Choosing moments to bound the energy of a seven-site piece of the triangular lattice in the Hubbard model

The sites, with one orbital each, lie on a triangular grid:

 1       2
   3   4   5
 6       7

The eight nearest-neighbour bonds are 3–4–5, 1–3, 2–4, 2–5, 3–6, 4–7 and 5–7. The Hamiltonian is H = −t Σ hᵢⱼ + U Σ nᵢ↑nᵢ↓, where hᵢⱼ = Σσ (c†ᵢσ cⱼσ + h.c.) hops along a bond. Here t = 1 and U = 4, so energies are in units of t.

E₀ is the lowest energy of this finite lattice model with nine electrons. Which of 11 families of constraints raise a lower bound on it most cheaply?

Bounds are rounded outwards (lower ones down, upper ones up). Unless stated otherwise, gaps and percentages come from the printed numbers.

The one-electron levels are −2.732, −1.414, 0 (twice), 0.732, 1.414 and 2, so nine free electrons leave an open shell, with one in the orbital at 0.732, at a total of −7.56. With the interaction, the best determinant found gives E₀ ≤ 3.2900, and a Lanczos vector of spin 1/2 over 735 determinants gives E₀ ≤ 2.6032. Their difference, 0.6868, serves as the correlation energy.

A ground state chosen with total Sᶻ = ½ makes the matrix ⟨A†B⟩ positive semidefinite for A, B in any list of operators, and has ⟨A†(Σnᵢ − 9)⟩ = ⟨A†(Sᶻ − ½)⟩ = 0, so the least ⟨H⟩ under these conditions is a lower bound. The first list has 1, cᵢσ, nᵢ, nᵢ↑nᵢ↓, cᵢ↑cᵢ↓, the spins Sᵢ and their adjoints. Averaging over the four permutations of the sites that preserve H leaves 165 unknown moments, and the bound is 0.4500. No state has the optimal moments found. They make site 5 empty, single and double with probabilities p₀ = 0.000, p₁ = 1.000 and p₂ = 0.000, for which Cauchy–Schwarz limits √(⟨h₂₅⟩² + ⟨h₄₅⟩² + ⟨h₅₇⟩²) to √(8p₁)(√p₀ + √p₂) = 0.00, yet they have √(1.073² + 0.525² + 1.073²) = 1.61.

At site 3 the equations of motion are
  [c₃↑, H] = −c₁↑ − c₄↑ − c₆↑ + 4n₃↓c₃↑,
  [n₃↓c₃↑, H] = 4n₃↓c₃↑ − (n₃↓c₁↑ − S⁻₃c₁↓ + c†₁↓c₃↑c₃↓) − (n₃↓c₄↑ − S⁻₃c₄↓ + c†₄↓c₃↑c₃↓) − (n₃↓c₆↑ − S⁻₃c₆↓ + c†₆↓c₃↑c₃↓).
They suggest some of these 11 candidates, each taken together with adjoints, spin-rotated images and i ↔ j:
- Hubbard operators: nᵢ↓cᵢ↑ on the 7 sites
- bond hops: c†ᵢσ cⱼσ′ on the 8 bonds
- bond pairs: cᵢσ cⱼσ′ on the 8 bonds
- spin-dressed electrons: Sᶻᵢcⱼ↑ + S⁻ᵢcⱼ↓ on the 8 bonds
- pair-dressed holes: c†ⱼ↓cᵢ↑cᵢ↓ on the 8 bonds
- exchange operators: Sᵢ·Sⱼ on the 8 bonds
- distant spin dressings: Sᶻᵢcₖ↑ + S⁻ᵢcₖ↓ on the 7 pairs i, k two bonds apart
- distant pair dressings: c†ₖ↓cᵢ↑cᵢ↓ on the 7 pairs i, k two bonds apart
- three-site operators: the spin-½ parts of c†cc, one factor per site, on the 10 connected triples
- two-site density matrices: ρ ⪰ 0 on the 8 bonds
- stationarity conditions: ⟨[H, A†B]⟩ = 0, true of any eigenstate, for A and B of the form cᵢ↑ or nᵢ↓cᵢ↑

Each round tries every candidate left. The table gives the share of the remaining gap that it closes, and in brackets the moments that it adds. Of those that close at least 2% and a third of the round's largest share, the best per added moment is kept. A row ends when its family is kept. We stop after six rounds. Figures for sets whose bounds aren't printed use unrounded values.

candidate | round 1 | round 2 | round 3 | round 4 | round 5 | round 6
Hubbard operators | 77% (68) | 72% (38)
bond hops | 73% (268) | 59% (248) | 23% (248) | 15% (191) | 4% (158) | 14% (123)
bond pairs | 23% (137) | 25% (117) | 1% (117) | 0% (93) | 8% (51) | 11% (51)
spin-dressed electrons | 0.1% (211) | 22% (181) | 71% (247)
pair-dressed holes | 42% (171) | 25% (151) | 19% (223) | 42% (318)
exchange operators | 0% (65) | 0% (65) | 0% (65) | 0% (59) | 0% (59) | 0.1% (39)
distant spin dressings | <0.1% (155) | 5% (155) | 19% (183) | 36% (328) | 27% (404)
distant pair dressings | 18% (132) | 15% (132) | 6% (176) | 8% (305) | 15% (382) | 27% (367)
three-site operators | 0.5% (1088) | 9% (1088) | 16% (1310) | 67% (1589) | 66% (1567) | 76% (1730)
two-site density matrices | 39% (30)
stationarity conditions | 0% (84) | 3% (74) | 10% (61) | 7% (61) | 10% (44) | 10% (44)

round | added | moments | largest block | seconds for the kept set | E₀ ≥ | gap/correlation energy
1 | two-site density matrices | 195 | 14 | 0.1 | 1.3000 | 190%
2 | Hubbard operators | 233 | 14 | 0.1 | 2.2346 | 54%
3 | spin-dressed electrons | 480 | 20 | 0.3 | 2.4973 | 15%
4 | pair-dressed holes | 798 | 30 | 0.7 | 2.5414 | 9.0%
5 | distant spin dressings | 1202 | 38 | 2.0 | 2.5583 | 6.5%
6 | distant pair dressings | 1569 | 46 | 3.7 | 2.5704 | 4.8%

The spin-dressed electrons work together with the two-site density matrices: they raise the bound by 0.001 in round 1, but by 0.287 in round 2. Once the Hubbard operators are in, the gain from bond hops falls from 0.773 to 0.083. Leaving one family out of the final set multiplies its gap by 1.23 (two-site density matrices), 14 (Hubbard operators), 7.2 (spin-dressed electrons), 1.77 (pair-dressed holes), 1.60 (distant spin dressings) and 1.37 (distant pair dressings).

Here are some uncertified moments of the optima found, beside the symmetry-averaged trial state's. Some spin correlations are left out.

moment | round 1 | round 2 | round 6 | trial state
⟨n₁⟩ | 1.485 | 1.311 | 1.367 | 1.368
⟨n₂⟩ | 1.269 | 1.315 | 1.301 | 1.300
⟨n₃⟩ | 1.277 | 1.284 | 1.259 | 1.258
⟨n₄⟩ | 1.085 | 1.223 | 1.198 | 1.199
⟨n₅⟩ | 1.131 | 1.241 | 1.206 | 1.205
⟨n₁↑n₁↓⟩ | 0.490 | 0.325 | 0.381 | 0.383
⟨n₂↑n₂↓⟩ | 0.277 | 0.335 | 0.323 | 0.324
⟨n₃↑n₃↓⟩ | 0.310 | 0.337 | 0.333 | 0.333
⟨n₄↑n₄↓⟩ | 0.132 | 0.248 | 0.257 | 0.260
⟨n₅↑n₅↓⟩ | 0.154 | 0.254 | 0.248 | 0.250
⟨h₁₃⟩ | 1.027 | 1.046 | 1.099 | 1.117
⟨h₂₄⟩ | 0.920 | 0.759 | 0.758 | 0.767
⟨h₂₅⟩ | 0.822 | 0.833 | 0.803 | 0.804
⟨h₃₄⟩ | 1.014 | 0.787 | 0.690 | 0.645
⟨h₄₅⟩ | 0.669 | 0.330 | 0.409 | 0.403
⟨S₁·S₃⟩ | – | – | −0.184 | −0.192
⟨S₂·S₄⟩ | – | – | −0.096 | −0.099
⟨S₂·S₅⟩ | – | – | −0.111 | −0.113
⟨S₃·S₄⟩ | – | – | −0.082 | −0.070

The mean occupations per one-electron orbital, each rounded on its own, are:

level | round 1 | round 2 | round 6 | trial state
−2.732 | 1.971 | 1.991 | 1.947 | 1.945
−1.414 | 1.966 | 1.954 | 1.928 | 1.926
0.000 | 1.966 | 1.705 | 1.810 | 1.827
0.732 | 1.002 | 0.978 | 0.928 | 0.887
1.414 | 0.084 | 0.416 | 0.358 | 0.358
2.000 | 0.044 | 0.251 | 0.220 | 0.229

With the multipliers checked in interval arithmetic, the families kept give 2.5704 ≤ E₀ ≤ 2.6032. For other values of U, here is the bracket with the first list and Hubbard operators, and the share of it that one more family closes.

U | −8 | −2 | 1 | 2 | 8 | 16
E₀ ≤ | −35.826 | −13.903 | −4.725 | −2.122 | 11.226 | 27.626
E₀ ≥ | −36.850 | −14.176 | −4.800 | −2.337 | 10.353 | 26.508
bond hops | 26% | 40% | 36% | 35% | 31% | 24%
bond pairs | 0% | 0% | 0% | 0% | 0.1% | 0.1%
spin-dressed electrons | 22% | 36% | 68% | 71% | 77% | 74%
pair-dressed holes | 35% | 36% | 40% | 30% | 14% | 6%
exchange operators | 0% | 0% | 0% | 0% | 0% | 0%
distant spin dressings | 5% | 10% | 30% | 25% | 14% | 8%
distant pair dressings | 14% | 30% | 26% | 14% | 3% | 1%
three-site operators | 12% | 39% | 60% | 40% | 22% | 17%
two-site density matrices | 35% | 11% | 28% | 26% | 30% | 32%
stationarity conditions | 4% | 2% | 2% | 3% | 12% | 9%